How a potential on N7 polarizes the rest of 4-aminoaniline

4-Aminoaniline, C₆H₈N₂, is the planar ring C(NH₂)–CH–CH–C(NH₂)–CH–CH, numbered 1 to 6 in that order, with N7 on C1 and N8 on C4. The ring atoms lie on a circle in the yz plane, with z pointing from its centre to C1 and numbers increasing from +z towards +y, and outside bonds are radial (120° angles within substituents). Its bonds, and their symmetric copies, are C1–C2 = 1.41, C2–C3 = 1.40, C1–N7 = 1.39, N–H = 1.01 and C–H = 1.09 Å. Ĥ is the Coulomb Hamiltonian of 10 π electrons (48 more are frozen) in 8 orbitals: π₁² π₂² π₃² π₄² π₅² of Hartree–Fock (RHF) in cc-pVDZ, and the 3 virtual π combinations closest to the STO-3G space. Its rounded integrals define a finite-basis problem, not the continuum one. Energies are in Eh, with totals counted from E(RHF) = −340.777 Eh. The Fock levels are π₁ −0.527 (17% each on C1 and C4), π₂ −0.478 (32% each on N7 and N8), π₃ −0.384 (32% each on N7 and N8), π₄ −0.327, π₅ −0.236 (17% each on C1 and C4), π₆ 0.248, π₇ 0.286 (33% each on C1 and C4) and π₈ 0.485 (18% each on C1 and C4). Percentages are uncertified weights of orbitals on atoms and, below, of vectors in excitations i → a of the RHF determinant (only the largest are listed).

ψ is the lowest of 320 ¹Ag states (in D₂h), with energy E₀. Let O_b be the number of π electrons on atom b, in Löwdin-orthogonalized projections of the valence STO-3G functions. Adding −εO_a to Ĥ, where a is N7, changes ⟨O_b⟩ by εR_b to first order. Bound R_b, first when b is N8. Bounds are rounded outwards. Widths are taken from the printed bounds; other table entries, intermediate steps and diagnostics use unrounded values.

As an exception, the self-response's ratio to the uncoupled one comes from the printed numbers. Its range is rounded outwards.

R_b = 2⟨f|K⁻¹|g⟩, where K = Ĥ − E₀, and f and g are the parts of O_aψ and O_bψ orthogonal to ψ. An untimed diagonalization, then verified, supplies ψ and the gap in K ⪰ Δ for each symmetry in which f has a part:
symmetry | states | lowest state | Δ | f consists of | ‖f‖ | ‖g‖ | ⟨f, g⟩
¹Ag | 319 | 25% π₅ → π₈ | 0.360 | 47% π₃ → π₇ and 20% π₁ → π₇ | 0.2279 | 0.2279 | 0.0519
¹B₁u | 296 | 86% π₅ → π₇ | 0.341 | 47% π₂ → π₇ and 22% π₅ → π₇ | 0.2326 | 0.2326 | −0.0541

For any x and y, with residuals r = f − Kx and s = g − Ky, J = ⟨f, y⟩ + ⟨x, s⟩ is off by ⟨r|K⁻¹|s⟩. As ‖2K⁻¹ − 1/Δ‖ ≤ 1/Δ, R_b lies in 2J + (⟨r, s⟩ ± ‖r‖‖s‖)/Δ, summed over symmetries (Barnsley–Robinson). With x = y = 0 this is (0.05194 ± 0.2279×0.2279)/0.360 + (−0.05409 ± 0.2326×0.2326)/0.341 ≈ [−0.32, 0.29]. Taking x = f/ω, with f's mean excitation energy ω = 0.502 and 0.484, and y likewise, gives −0.0169 + (0.002434 ± 0.04934×0.04934)/0.360 + (−0.003770 ± 0.06140×0.06140)/0.341 ≈ [−0.039, −0.003]. Later rows make J stationary in larger spaces: the span of O_cψ over all atoms c, or excitations of the determinant. Widths are relative to the uncertified R_b = −0.0243.
x and y | dimension | ms | 2J | centre shift | ± | R_b | relative width | R_a
x = y = 0 | 0 | 2 | 0 | −0.014 | 0.303 | [−0.32, 0.29] | 2510% | [0.00, 0.61]
x ∝ f, y ∝ g | 2 | 3 | −0.0169 | −0.0043 | 0.0178 | [−0.039, −0.003] | 148% | [0.430, 0.467]
span of all O_cψ | 5 | 3 | −0.0233 | −0.0011 | 0.0094 | [−0.034, −0.015] | 78% | [0.443, 0.463]
singles | 9 | 4 | −0.017 | −0.014 | 0.168 | [−0.20, 0.14] | 1400% | [0.34, 0.68]
up to doubles | 75 | 4 | −0.021 | −0.008 | 0.103 | [−0.14, 0.08] | 905% | [0.39, 0.60]
up to triples | 241 | 5 | −0.0241 | −0.0012 | 0.0152 | [−0.041, −0.010] | 128% | [0.446, 0.477]
up to quadruples | 470 | 7 | −0.02433 | −0.00015 | 0.00306 | [−0.0276, −0.0214] | 26% | [0.4510, 0.4572]
up to quintuples | 585 | 8 | −0.024337 | −0.00001 | 0.000198 | [−0.02455, −0.02414] | 1.7% | [0.45198, 0.45239]

The 5 vectors made from the correlated ψ give an interval 12 times narrower than the 75 excitations of the determinant.

For all atoms, beside the uncertified sum over uncoupled RHF orbitals:
b | bonds from N7 | ⟨f, g⟩ | uncoupled | x ∝ f, y ∝ g | span of all O_cψ | up to quintuples | first of all the trial spaces to fix the sign
N7 | 0 | 0.1060 | 0.305 | [0.430, 0.467] | [0.443, 0.463] | [0.45198, 0.45239] | x ∝ f, y ∝ g
C1 | 1 | −0.0624 | −0.074 | [−0.174, −0.107] | [−0.151, −0.108] | [−0.12758, −0.12726] | x ∝ f, y ∝ g
C2, C6 | 2 | −0.0167 | −0.083 | [−0.139, −0.086] | [−0.135, −0.100] | [−0.11903, −0.11886] | x ∝ f, y ∝ g
C3, C5 | 3 | −0.0006 | 0.003 | [−0.027, 0.027] | [−0.015, 0.020] | [0.00413, 0.00430] | up to quadruples
C4 | 4 | −0.0067 | −0.058 | [−0.094, −0.028] | [−0.091, −0.047] | [−0.07112, −0.07080] | x ∝ f, y ∝ g
N8 | 5 | −0.0022 | −0.012 | [−0.039, −0.003] | [−0.034, −0.015] | [−0.02455, −0.02414] | x ∝ f, y ∝ g

Alternation of the sign with the number of bonds provably fails at C2, C3 and C4. By the best bounds on R_a, the self-response is 1.48 to 1.49 times the uncoupled one.